A donor off centre in a square quantum well in a magnetic field

An electron between hard walls at z = 0 and 0.5 has H = ½(p + A)² − 1/r, with r measured from z = 0.0625 on the axis, and A = (−y, x), in effective atomic units. In the continuum, enclose E, the lowest level with L_z = 0, measured from 2π² + 1.

Bounds are rounded outwards (lower ones down, upper ones up), with the costs Δ rounded down, and θ and the lowest K up. Percentages come from the printed bounds, and the one after “at most” is rounded up.

With ρ the distance in the plane, 1/r ≤ 1/ρ, and dropping the diamagnetic term gives the two-dimensional level n = 1/2, E ≥ −2 − 1, the last term being B(L_z − 1)/2.

Subband n is sin(nπz/0.5). The next six subbands, 2, 3, 4, 5, 6 and 7, cost 3, 8, 15, 24, 35 and 48 times 2π² more than the lowest, or at least Δ = 59.2, 157, 296, 473, 690 and 947. Hydrogen's ground state and the diamagnetic inequality give ⟨1/r⟩ ≤ √(2⟨K⟩) for the whole kinetic energy K. The ratio of that bound to K's excess over the threshold falls as K grows. So in the higher subbands it is greatest at their lowest K, about 80, where it's √160/59.2 ≤ θ = 0.22. So 0.78Δ is left after the attraction. Let V(ρ) be the elements of 1/r from the lowest subband, with V₁ the diagonal one. Keeping that subband alone, the planar well of depth V₁ bounds E from above. Completing a square with each higher subband's remaining cost gives the deeper well W = V₁ + ΣV²/(0.78Δ), which bounds it from below. The table shows three of the V. Its W sums five, unrounded, and charges the rest of the variance to the sixth Δ.
ρ | 1/ρ | V₁ | V to 2 | V to 3 | V to 4 | variance of 1/r | W | 0.72/ρ + 0.38 + 0.5ρ²
0.02 | 50.0 | 7.83 | 5.5 | 3.8 | 2.7 | 58 | 8.64 | 36.4
0.03 | 33.3 | 7.28 | 4.5 | 2.8 | 1.7 | 33 | 7.80 | 24.4
0.05 | 20.0 | 6.49 | 3.4 | 1.6 | 0.79 | 15 | 6.76 | 14.8
0.09 | 11.1 | 5.42 | 2.1 | 0.62 | 0.18 | 4.8 | 5.51 | 8.38
0.1 | 10.0 | 5.20 | 1.9 | 0.49 | 0.12 | 3.8 | 5.28 | 7.59
0.2 | 5.00 | 3.69 | 0.73 | 0.020 | −0.0050 | 0.53 | 3.70 | 4.00
0.4 | 2.50 | 2.24 | 0.18 | −0.027 | 0.0033 | 0.032 | 2.24 | 2.26
0.6 | 1.67 | 1.58 | 0.064 | −0.014 | 0.0028 | 0.0043 | 1.58 | 1.76
1 | 1.00 | 0.979 | 0.016 | −0.0040 | 0.0010 | 2.6e-4 | 0.979 | 1.60
2 | 0.500 | 0.497 | 0.0021 | −5.7e-4 | 1.6e-4 | 4.6e-6 | 0.497 | 2.74
The last column is proved to exceed W, so E ≥ −1 − 0.38 − 0.72²/(2·0.5²) ≥ −2.42. The mean squared separation along z is 0.25·(43/192 − 0.5/π²) ≈ 0.0433, so far out V₁ ≈ 1/ρ − 0.0217/ρ³.

Fine staircases put V₁'s level between −1.7368 and −1.7330, so E ≤ −1.7330. All the V² add up to the variance of 1/r in the lowest subband, so W's sum can stop after a few terms, with the remainder charged to the next Δ:
terms | next Δ | lower | gap/binding | seconds
0 | 59.2 | −1.7497 | 0.96% | 0.6
1 | 157 | −1.7472 | 0.82% | 0.6
2 | 296 | −1.7468 | 0.80% | 0.7
3 | 473 | −1.7467 | 0.79% | 0.7
5 | 947 | −1.7466 | 0.78% | 0.6
So one subband misses at most 0.79% of the binding energy, which is taken at the upper bound. The staircases' own error is 28% of the last gap.

The one-subband state has ⟨ρ⟩ ≈ 0.627 and ⟨V₁⟩ ≈ 2.01, and ⟨V²⟩/Δ is 0.40/59.2 ≈ 0.0068 for 2, 0.085/157 ≈ 5.4e-4 for 3, 0.035/296 ≈ 1.2e-4 for 4, 0.013/473 ≈ 2.7e-5 for 5 and 0.0034/690 ≈ 4.9e-6 for 6 (uncertified).

Moving the donor (at the centre only odd n couple):
its z | θ | lower | upper | gap/binding
0.25 | 0.13 | −2.1980 | −2.1835 | 0.66%
0.1875 | 0.22 | −2.1325 | −2.1093 | 1.1%
0.125 | 0.22 | −1.9559 | −1.9313 | 1.3%
0.0625 | 0.22 | −1.7466 | −1.7330 | 0.78%
0 | 0.22 | −1.57221 | −1.56551 | 0.43%
−0.125 | 0.22 | −1.32874 | −1.32525 | 0.26%